Closing an energy window from both sides: the valence electrons of GaF⁻ at 1.77 Å

GaF⁻, with its nuclei 1.77 Å apart along z. We keep 11 electrons in 8 localized ROHF/def2-SVP orbitals of the doublet, and freeze the other 30. Filled in the mean field: 1 = σ(Ga–F), 2 = sp(F), 3 = px(F), 4 = py(F), 5 = s(Ga). Half filled: 6 = px(Ga). Empty: 7 = py(Ga), 8 = σ*(Ga–F).

H = Σ h_pq E_pq + ½ Σ (pq|rs)(E_pq E_rs − δ_qr E_ps), where E_pq = a_p†a_q + b_p†b_q, and a and b annihilate up and down electrons. Our bounds are for this finite model, defined by these rounded integrals, with h_pq = h_qp, (pq|rs) = (qp|rs) = (rs|pq) and all others zero. Repulsion integrals under 8 were replaced by their mean field. All energies are in millihartree.
h11 = −6907, h22 = −6593, h33 = −6307, h44 = −6272, h55 = −2601, h66 = −2328, h77 = −2604, h88 = −3250, h12 = −447, h15 = −194, h18 = 973, h25 = −10, h28 = −69, h36 = 561, h47 = 668, h58 = −469
(11|11) = 975, (11|22) = 669, (11|33) = 788, (11|44) = 783, (11|55) = 254, (11|66) = 253, (11|77) = 292, (11|88) = 438, (22|22) = 999, (22|33) = 790, (22|44) = 784, (22|55) = 200, (22|66) = 216, (22|77) = 243, (22|88) = 341, (33|33) = 847, (33|44) = 759, (33|55) = 221, (33|66) = 236, (33|77) = 260, (33|88) = 378, (44|44) = 835, (44|55) = 221, (44|66) = 229, (44|77) = 268, (44|88) = 377, (55|55) = 352, (55|66) = 282, (55|77) = 310, (55|88) = 289, (66|66) = 269, (66|77) = 256, (66|88) = 254, (77|77) = 316, (77|88) = 283, (88|88) = 326
(12|12) = 21, (13|13) = 112, (14|14) = 111, (18|18) = 77, (23|23) = 94, (24|24) = 92, (28|28) = 10, (34|34) = 41, (36|36) = 18, (38|38) = 15, (47|47) = 27, (48|48) = 15, (56|56) = 57, (57|57) = 66, (58|58) = 43, (67|67) = 16, (68|68) = 16, (78|78) = 21
(11|12) = −12, (11|15) = 17, (11|18) = −184, (11|36) = −78, (11|47) = −93, (11|58) = 72, (22|12) = 44, (22|15) = 9, (22|18) = −130, (22|25) = 8, (22|28) = 43, (22|36) = −94, (22|47) = −114, (22|58) = 52, (33|12) = 40, (33|15) = 12, (33|18) = −151, (33|28) = 15, (33|36) = −96, (33|47) = −100, (33|58) = 60, (44|12) = 39, (44|15) = 12, (44|18) = −149, (44|28) = 14, (44|36) = −82, (44|47) = −114, (44|58) = 60, (55|12) = −10, (55|18) = 20, (55|28) = −18, (55|36) = 9, (55|47) = 13, (55|58) = −17, (66|28) = −12, (77|28) = −15, (77|58) = 13, (88|12) = −10, (88|15) = 9, (88|18) = −28, (88|28) = −10, (88|36) = −15, (88|47) = −16, (88|58) = 25
(12|36) = −9, (12|47) = −11, (13|16) = −14, (13|23) = 62, (13|26) = −13, (13|38) = −21, (13|56) = 11, (13|68) = 16, (14|17) = −16, (14|24) = 61, (14|27) = −17, (14|48) = −21, (14|57) = 13, (14|78) = 20, (15|58) = 11, (16|23) = −9, (17|24) = −11, (18|28) = −12, (18|36) = 28, (18|47) = 35, (23|26) = −18, (23|38) = −9, (24|27) = −22, (24|48) = −8, (24|78) = 8, (34|37) = −8, (35|56) = 8, (36|47) = 18, (45|57) = 9, (48|57) = 8, (56|68) = 9, (57|78) = 15

We want a narrow window on the energy E of the lowest doublet. Is the lower bound or the trial state more at fault? The variational 2-RDM (two-electron reduced density matrix) lower bound, or bootstrap, is a semidefinite program. Its unknowns are the one- and two-body moments (expectation values), and it minimizes ⟨H⟩ under conditions that the true state meets. The moments that it finds, the minimizer, need not be those of any state. They can be taken real, and averaged over spin rotations and the changes of orbitals' signs that leave H unchanged. For an open shell, averaging over rotations makes the program smaller but the bound weaker. We start with the sum rules ⟨N⟩ = 11, ⟨E_pq N⟩ = 11⟨E_pq⟩ and ⟨S²⟩ = ¾, and with ⟨O†O⟩ ≥ 0 for every O that removes two electrons (the P condition), adds two (Q) or moves one (G). At each step we try further conditions, going on to larger ones, up to a limit, if none gains much. We shortlist them by their results, and from that list keep the cheapest that gains at least three quarters as much as the best. We then try some larger trial states, and take the smallest that would gain more than that condition did. As if full CI were out of reach, we allow at most 856 coefficients.

For orbital 1, say, n1 = E11, m1 = 2 − n1, q1 = n1 − 1, S1 is its spin, and z1, s1 and d1 project on zero, single and double occupation. A configuration lists the number of electrons in each orbital. The upper bound comes from a cheap configuration-interaction (CI) trial state, here CI in the configurations 22222100, 22220120, 12212111, 02222102, 22220102, 12122201 and 22202120, at −32404.157. Its main configurations, with their weights rounded down, are 22222100 98.3%, 22220120 1.2%, 22220102 0.16%, 12212111 0.11%, 02222102 0.08%, 12122201 0.03%. We start from the minimizer's likeliest configuration, and add others, now and later, in order of their gains in perturbation theory. Numbers are computed in floating point unless they are called proved. Proved bounds are rounded outwards. Unproved energies and gains can be off by 1 in their last digit, as we round them so that they add up. Working uses the printed numbers, an expectation value given without working uses the unrounded moments, and a 0 may be a small number rounded.

Step 1. P, Q and G give −32410.572, which leaves a gap of 6.415. We show a few of the moments, rounded, in units of 10⁻⁴. We mostly pick ones that differ a lot from the trial state's, or that a test below depends on.
moment | meaning | trial state | minimizer
d7 | py(Ga) doubly occupied | 129 | 188
n7 | electrons in py(Ga) | 269 | 412
z5 | s(Ga) empty | 142 | 183
S6·S7 | spin correlation of px(Ga) and py(Ga) | 0 | 80
E21 | an electron from σ(Ga–F) to sp(F) | 0 | 35
E85 | an electron from s(Ga) to σ*(Ga–F) | 0 | 175
E65E86 | electrons from s(Ga) to px(Ga) and from px(Ga) to σ*(Ga–F) | 0 | −1206
Against the trial state, the minimizer changes the terms of H that move no electrons by +13.24. Among the others, it saves most on moving an electron from s(Ga) to σ*(Ga–F) (−2.96), then an electron from σ(Ga–F) to sp(F) (−2.73), then a pair from σ(Ga–F) to σ*(Ga–F) (−1.62).

Erdahl's T1 condition is ⟨O†O + OO†⟩ ≥ 0 for any sum O of products of three annihilators. The three-body terms cancel. T2 is like T1, but for products of a creator followed by two annihilators. The negative eigenvalues of the whole T1 matrix, over spin orbitals, add up to −802 in those units, with most weight on products of the orbitals 567 (32%), 158 (8%), 578 (8%) and 558 (6%). Those of T2 add up to −3828, led by 5†56 (7%), 7†67 (5%), 6†57 (5%) and 8†68 (5%).

To find the numbered tests, we scan thousands of simple inequalities at the minimizer, and pick a few that it breaks, favouring short ones with a large estimated gain.

(1) The spin of px(Ga) can couple to py(Ga) only while that holds one electron, and S6·S7 is −¾ in a singlet and ¼ in a triplet. So S6·S7 ≤ ¼ s7.
⟨¼ s7 − S6·S7⟩ = ¼(36) − 80 = −71, which is impossible. The trial state gives 2.9.

T2′ extends T2 by letting each of its two squares add its own single annihilators, on any of the same orbitals, to O.
(2) This tests the amplitude for moving an electron from s(Ga) to σ*(Ga–F) with the T2′ operators u = a5E56, v = m5a6 and w = E86a5, writing (u,v) for ⟨u†v + vu†⟩.
(u,u) = ⟨m5 − z5 − 2 S5·S6⟩ = 378 − 183 − 2(22) = 151
(v,v) = ⟨m5 + 2 z5⟩ = 378 + 2(183) = 744
(w,w) = ⟨1 − ½ m5 + q6 − ½ n8 − ½ m5q6 + ½ m5n8 − ½ q6n8 − 2 S6·S8⟩ = 10000 − ½(378) + 7 − ½(158) − ½(10) + ½(235) − ½(37) − 2(−39) = 9911
(u,v) = ⟨½ m5 + z5⟩ = ½(378) + 183 = 372
(u,w) = ⟨½ E85m5 + E65E86⟩ = ½(−8) + (−1206) = −1210
(v,w) = ⟨−½ E85m5 + ½ E65E86⟩ = −½(−8) + ½(−1206) = −599
For O = 10u − 4v + w, (O,O) = 100(151) + 16(744) + 9911 − 80(372) + 20(−1210) − 8(−599) = −12253, which is impossible. The trial state gives 10428.

Braces limit O to some orbitals. Three sets in braces give the orbitals for each of O's three factors. We can ask that a few orbitals have a positive reduced density matrix, with only the electron numbers and spins that the other orbitals can complete. Its higher moments are new unknowns, shared with any other condition on those orbitals.
A condition's cost is its number of Lagrange multipliers: one for an equation or inequality, and r(r + 1)/2 for each spin block with r rows, which makes 6304 for P, Q and G. Its least eigenvalue is that of its matrix at the current minimizer, in the moments' units, with a row for each distinct product of operators. Its gain is the rise in the bound when we add it and solve again. A density matrix has a row for each allowed state. Higher moments are chosen to make the least eigenvalue as large as possible, even where kept conditions share them.
To search for good orbitals for a type of condition, we estimate the gains of many choices, solve with up to three of the most promising, and list the best. Other candidates may just take the orbitals of a numbered test. In all we solve with 10 conditions, and list 7.
condition | cost | least eigenvalue | gain
density matrix of {6,7} | 15 | −35 | 0.023
T2′ on {5,8}†{5}{6} | 58 | −81 | 0.664
density matrix of {5,6,8} | 104 | −11 | 1.110
T1 on {5,6,7,8} | 220 | −106 | 0.766
density matrices of {5,6,7}, {5,6,8} and {5,7,8} | 312 | −11 | 1.455
(2) for every choice of orbitals | 336 | – | 0.416
T2 on {5,6,8} | 423 | −125 | 1.044
We keep the density matrix of {5,6,8}, and the gap falls to 5.305.

We can also lower the upper bound. The trial state has 12 coefficients, one for each spin-adapted configuration, and we try some with more.
trial state | coefficients | fall in energy
CISD (up to two electrons moved from 22222100) | 208 | 2.980
multireference CISD (up to two electrons moved from 22222100, 22220120 or 22220102) | 418 | 3.204
CISDT (up to three electrons moved from 22222100) | 608 | 3.568
CI with at most three singly occupied orbitals | 728 | 0.457
We move to CISD (up to two electrons moved from 22222100), at −32407.137, and the gap falls to 2.325.

Step 2.
moment | meaning | trial state | minimizer
m1n8 | holes in σ(Ga–F) times electrons in σ*(Ga–F) | 78 | 116
m5n8 | holes in s(Ga) times electrons in σ*(Ga–F) | 86 | 176
S4·S6 | spin correlation of py(F) and px(Ga) | 0 | −34
S6·S7 | spin correlation of px(Ga) and py(Ga) | 0 | 71
E21 | an electron from σ(Ga–F) to sp(F) | 20 | 34

The negative eigenvalues of T1 add up to −511, led by 567 (24%), 158 (12%), 578 (11%) and 558 (6%). Those of T2 add up to −2345, led by 7†67 (7%), 6†57 (4%), 7†58 (3%) and 8†58 (3%).

(3) An odd number of electrons in σ(Ga–F), sp(F), s(Ga) and σ*(Ga–F) leaves a net spin. With Y = m1 + m2 + m5 − n8 − 1 and T = S1 + S2 + S5 + S8, Y + 2Tz is odd, so its square is at least 1, and averaging over rotations gives 3Y² + 4T² ≥ 3.
⟨Y²⟩ = ⟨1 − m1 − m2 − m5 + 3 n8 + 2 z1 + 2 z2 + 2 z5 + 2 d8 + 2 m1m2 + 2 m1m5 − 2 m1n8 + 2 m2m5 − 2 m2n8 − 2 m5n8⟩ = 10000 − 76 − 17 − 355 + 3(137) + 2(15) + 2(2) + 2(166) + 2(55) + 2(7) + 2(44) − 2(116) + 2(14) − 2(26) − 2(176) = 9933
⟨T²⟩ = ⟨¾ s1 + ¾ s2 + ¾ s5 + ¾ s8 + 2 S1·S2 + 2 S1·S5 + 2 S1·S8 + 2 S2·S5 + 2 S2·S8 + 2 S5·S8⟩ = ¾(45) + ¾(14) + ¾(24) + ¾(28) + 2(−5) + 2(−12) + 2(−18) + 2(−2) + 2(−3) + 2(3) = 9.25
⟨3Y² + 4T² − 3⟩ = 3(9933) + 4(9.25) − 30000 = −164, which is impossible. The trial state gives 96. Mixing in 164/260 ≈ 63% of the trial state would repair it, so alone it can close at most that much of the gap.

(4) While py(Ga) holds one electron, the other orbitals have spin 0 or 1, to make ½ in all. Then S7·S = ½(S² + S7² − (S − S7)²) is ¾ or −¼. So S7·S ≤ ¾ s7.
⟨S7·S⟩ = ⟨¾ s7 + S1·S7 + S2·S7 + S3·S7 + S4·S7 + S5·S7 + S6·S7 + S7·S8⟩ = ¾(36) + (−1) + 0 + (−3) + (−18) + (−1) + 71 + 4 = 79
⟨¾ s7 − S7·S⟩ = ¾(36) − 79 = −52, which is impossible. The trial state gives 19.9. So alone it can close at most 52/71.9 ≈ 72% of the gap.

We solve with 20 conditions, and list 9. From a long list like this one we also drop some at random, but never the best of all.
condition | cost | least eigenvalue | gain
(4) alone | 1 | – | 0.046
(3) alone | 1 | – | 0.036
(4) for every choice of orbitals | 8 | – | 0.046
T1 on {4,5,7,8} | 220 | −18 | 0.155
density matrices of {5,6,7}, {5,6,8} and {5,7,8} | 312 | −7.7 | 0.345
density matrix of {1,2,5,8} | 847 | −0.28 | 0.442
T1 on {1,4,5,6,7,8} | 2695 | −63 | 0.451
T1 on {4,5,8}{1,2,6,7,8}{1,2,5,6,7,8} | 4151 | −62 | 0.530
T2′ on {1,4,5,8}†{5,7,8}{1,4,5,7,8} | 5131 | −33 | 0.530
We keep the density matrix of {1,2,5,8}, and the gap falls to 1.883.

trial state | coefficients | fall in energy
the same CI with 02212112, 12112211 and 12202121 added | 217 | 0.282
the same CI with 02212112, 12112211, 12202121, 02220122, 02122202, 12220121, 22102220 and 12211112 added | 227 | 0.450
multireference CISD (up to two electrons moved from 22222100, 22220120 or 22220102) | 418 | 0.224
CISDT (up to three electrons moved from 22222100) | 608 | 0.588
We move to the same CI with 02212112, 12112211, 12202121, 02220122, 02122202, 12220121, 22102220 and 12211112 added, at −32407.587, and the gap falls to 1.433.

Step 3.
moment | meaning | trial state | minimizer
d7 | py(Ga) doubly occupied | 143 | 159
m5n7 | holes in s(Ga) times electrons in py(Ga) | 554 | 627
S4·S6 | spin correlation of py(F) and px(Ga) | 0 | −33
S6·S7 | spin correlation of px(Ga) and py(Ga) | 0 | 71
E85 | an electron from s(Ga) to σ*(Ga–F) | 211 | 201
Against the trial state, the minimizer changes the terms of H that move no electrons by +3.36. Among the others, it saves most on moving an electron from s(Ga) to σ*(Ga–F) (−0.83), then two electrons from py(F) and s(Ga) to py(Ga) and σ*(Ga–F) (−0.60), then an electron from σ(Ga–F) to sp(F) (−0.54).

The negative eigenvalues of T1 add up to −363, led by 567 (32%), 577 (9%), 158 (6%) and 578 (6%). Those of T2 add up to −1950, led by 7†67 (8%), 6†57 (6%), 5†48 (3%) and 7†18 (3%).

(5) This tests a diagonal element of T2 on s(Ga), px(Ga) and py(Ga), with u = E67a5.
(u,u) = ⟨½ m5 + ½ n7 + ½ m5q6 − ½ m5n7 − ½ q6n7 − 2 S6·S7⟩ = ½(347) + ½(376) + ½(9) − ½(627) − ½(2) − 2(71) = −90.5, which is impossible. The trial state gives 41. So alone it can close at most 90.5/131.5 ≈ 69% of the gap.

(6) An odd number of electrons in px(Ga) leaves a net spin. With Y = q6 and T = S6 − 2 S7, Y + 2Tz is odd, so 3Y² + 4T² ≥ 3.
⟨Y²⟩ = ⟨1 − s6⟩ = 10000 − 9975 = 25
⟨T²⟩ = ⟨¾ s6 + 3 s7 − 4 S6·S7⟩ = ¾(9975) + 3(57) − 4(71) ≈ 7368
⟨3Y² + 4T² − 3⟩ = 3(25) + 4(7368) − 30000 = −453, which is impossible. The trial state gives 365.

Doublet or quartet limits O to that spin.
We solve with 9 conditions, and list 7.
condition | cost | least eigenvalue | gain
(5) alone | 1 | – | 0.020
density matrix of {6,7} | 15 | −28 | 0.027
T1 on {4,5,6,7,8} | 875 | −57 | 0.149
quartet T2 on {1,4,5,7,8} | 1275 | −16 | 0.243
quartet T1 | 1596 | −3.2 | 0.043
density matrices of {4,5,7,8} and {5,6,7,8} | 1694 | −2.1 | 0.723
T1 on {4,5,8}{1,2,6,7,8}{1,2,5,6,7,8} | 4151 | −57 | 0.263
We keep the density matrices of {4,5,7,8} and {5,6,7,8}, and the gap falls to 0.710.

trial state | coefficients | fall in energy
the same CI with 11212112, 22111211 and 22201121 added | 239 | 0.080
the same CI with 11212112, 22111211, 22201121, 12120221, 21112211, 21202121, 21220121 and 11220122 added | 252 | 0.153
multireference CISD (up to two electrons moved from 22222100 or 22220120) | 336 | −0.264
CISDT (up to three electrons moved from 22222100) | 608 | 0.138
The condition gained more, so the trial state stays.

Step 4.
moment | meaning | trial state | minimizer
n7 | electrons in py(Ga) | 317 | 352
s6 | px(Ga) singly occupied | 9986 | 9973
S6·S7 | spin correlation of px(Ga) and py(Ga) | 0 | 10
E21 | an electron from σ(Ga–F) to sp(F) | 21 | 27
E81² | a pair from σ(Ga–F) to σ*(Ga–F) | −692 | −737

The negative eigenvalues of T1 add up to −59, led by 667 (11%), 178 (11%), 188 (11%) and 477 (9%). Those of T2 add up to −323, led by 5†18 (5%), 5†56 (3%), 5†17 (3%) and 8†58 (3%).

We solve with 12 conditions, and list 9.
condition | cost | least eigenvalue | gain
density matrices of {1,2,3}, {1,2,4}, {1,6,8} and {4,6,7} | 416 | −0.39 | 0.006
density matrix of {1,5,6,8} | 847 | −0.16 | 0.055
quartet T1 | 1596 | 0.31 | 0.000
T2 on {1,5,6,8} | 2380 | −5.3 | 0.005
T1 on {4,5,8}{1,2,6,7,8}{1,2,5,6,7,8} | 4151 | −2.2 | 0.002
T1 on {1,2,3,4,5,7,8} | 6958 | −3.9 | 0.026
all of T1 | 15792 | −7.3 | 0.049
quartet T2 | 25200 | −3.7 | 0.099
T2 on {1,3,4,5,6,7,8}†{1,5,6,7,8}{3,4,5,6,7,8} | 57456 | −9.5 | 0.075
The last addition has cut the gain of quartet T1 from 0.043 to 0.000. We keep quartet T2, and the gap falls to 0.611.

trial state | coefficients | fall in energy
the same CI with 11212112, 22111211 and 22201121 added | 239 | 0.080
the same CI with 11212112, 22111211, 22201121, 12120221, 21112211, 21202121, 21220121 and 11220122 added | 252 | 0.153
CISDT (up to three electrons moved from 22222100) | 608 | 0.138
We move to the same CI with 11212112, 22111211, 22201121, 12120221, 21112211, 21202121, 21220121 and 11220122 added, at −32407.740, and the gap falls to 0.458.

We stop here, as the conditions' gains have become small next to their total so far.

These four additions cost 27845. Leaving out each addition in turn would lose 0.000, 0.065, 0.295 and 0.099. So the density matrix of {5,6,8} could now be dropped. For comparison, with the last trial state, P, Q and G would leave 1.293 with all of T1 at a cost of 15792, or 0.183 with all of T2′ at a cost of 164856.

For the member of the multiplet with Sz = S, which S₊ annihilates, instead of the average over rotations, P, Q and G alone would cost 18200 and leave an energy gap of 1.252.

For the conditions that we kept, the Lagrange multipliers write H as a constant plus terms with nonnegative expectation values (a sum-of-squares certificate, too long to print). Rounding them and the trial state, checking in exact arithmetic and rounding the result outwards proves −32408.199 ≤ E ≤ −32407.740.
Evaluating the certificate in the trial state shows where the remaining gap is, rounded so as to add up: 0.028 in P, 0.102 in Q, 0.098 in G, 0.003 in the density matrix of {5,6,8}, 0.023 in the density matrix of {1,2,5,8}, 0.092 in the density matrices of {4,5,7,8} and {5,6,7,8} and 0.112 in quartet T2. Full CI, which is affordable here, gives −32407.840, so 0.100 of the gap is the trial state's own error.